Is there a gap in a qutrit chain with the moves 02 ↔ 20 and 11 ↔ 12?

Each site of an infinite chain has the states |0⟩, |1⟩, |2⟩, and H = Σhᵢ, where hᵢ acts on 2 consecutive sites as P₁ + P₂ + P₃, with orthogonal projectors on
P₁: |02⟩ − |20⟩
P₂: 2|11⟩ − |12⟩
P₃: |21⟩
Bound Δ, the infimum of the positive spectrum over all finite defects and domain walls between zero-energy states.

All bounds are rounded outwards (lower ones down, upper ones up).

The moves conserve the count N(1) + N(2). Up to period 3, the repeating patterns on which no term acts are 0, 2, 01 and 001.

On 3 sites, h₁+h₂ splits the strings on which it acts into connected classes:
002 020 200 (and 1 more with this spectrum): [[1,−1,0], [−1,2,−1], [0,−1,1]]/2, eigenvalues 0, 1/2, 3/2
011 012: [[4,−2], [−2,1]]/5, eigenvalues 0, 1
021 201: [[3,−1], [−1,1]]/2, characteristic polynomial 2x² − 4x + 1, eigenvalues (2 − √2)/2, (2 + √2)/2
102 110 120: [[5,0,−5], [0,8,−4], [−5,−4,7]]/10, characteristic polynomial x(10x² − 20x + 9), eigenvalues 0, (10 − √10)/10, (10 + √10)/10
111 112 121 122: [[8,−2,−2,0], [−2,5,0,−2], [−2,0,6,0], [0,−2,0,1]]/5, characteristic polynomial 125x⁴ − 500x³ + 625x² − 250x + 4, eigenvalues 0.0167, 0.818, 1.18, 1.98
210 (and 1 more with this spectrum): 1
211 212: [[9,−2], [−2,6]]/5, eigenvalues 1, 2

Lower bounds. Let εₘ be the least nonzero level of m consecutive terms with open ends. Terms more than 1 apart commute, so their products are ≥ 0, and ‖h‖ ≤ 1. Squaring the block and adding its translates, as Knabe did, then gives Δ ≥ (mεₘ − 1)/(m − 1), which no length below makes positive. A semidefinite program also looks for a γ for which H² − γH splits into positive m-term pieces and positive distant products, so Δ ≥ γ.
m | largest matrix | εₘ ≥ | in the class of | unknowns in the program | γ | seconds
2 | 4 | 0.0166 | 111 | 3 | fails (≈ −0.88) | 0.03
3 | 8 | 0.00600 | 1022 | 28 | fails (≈ −0.020) | 0.06
4 | 16 | 0.00307 | 10022 | 166 | fails (≈ −0.0043) | 0.2
5 | 32 | 0.00186 | 100022 | – | not run | 0.1
6 | 64 | 0.00125 | 1000022 | – | not run | 0.3
7 | 128 | 0.000896 | 10000022 | – | not run | 0.6

Upper bounds. H maps a finite defect in such patterns only to other shapes and positions of it, and any positive level among these is at least Δ (z is the Bloch phase per step, tried at ±1). A search of hundreds of defects for low levels gave these examples:
- …222 1 1010…, …222 12 0101… and …222 102 1010… form a closed class, which stays in place. On it 10H = [[18,−4,0], [−4,17,−5], [0,−5,25]]. Here the lowest level is (10 − √15)/5 ≤ 1.226.
- …000 1 1010…, …000 12 0101… and …000 102 1010… form a closed class, which stays in place. On it 10H = [[8,−4,0], [−4,7,−5], [0,−5,15]]. Here the lowest level is (5 − √15)/5 ≤ 0.2255.
- …000 2 000… only hops, in steps of 1. On it 2H = 2 − z − z⁻¹. Its rank is 0 at z = 1 but 1 at z = −1. So a band rises continuously from zero, as about 0.50 times the squared change in wave number.

Hence Δ = 0, and no block of any length could give a positive bound.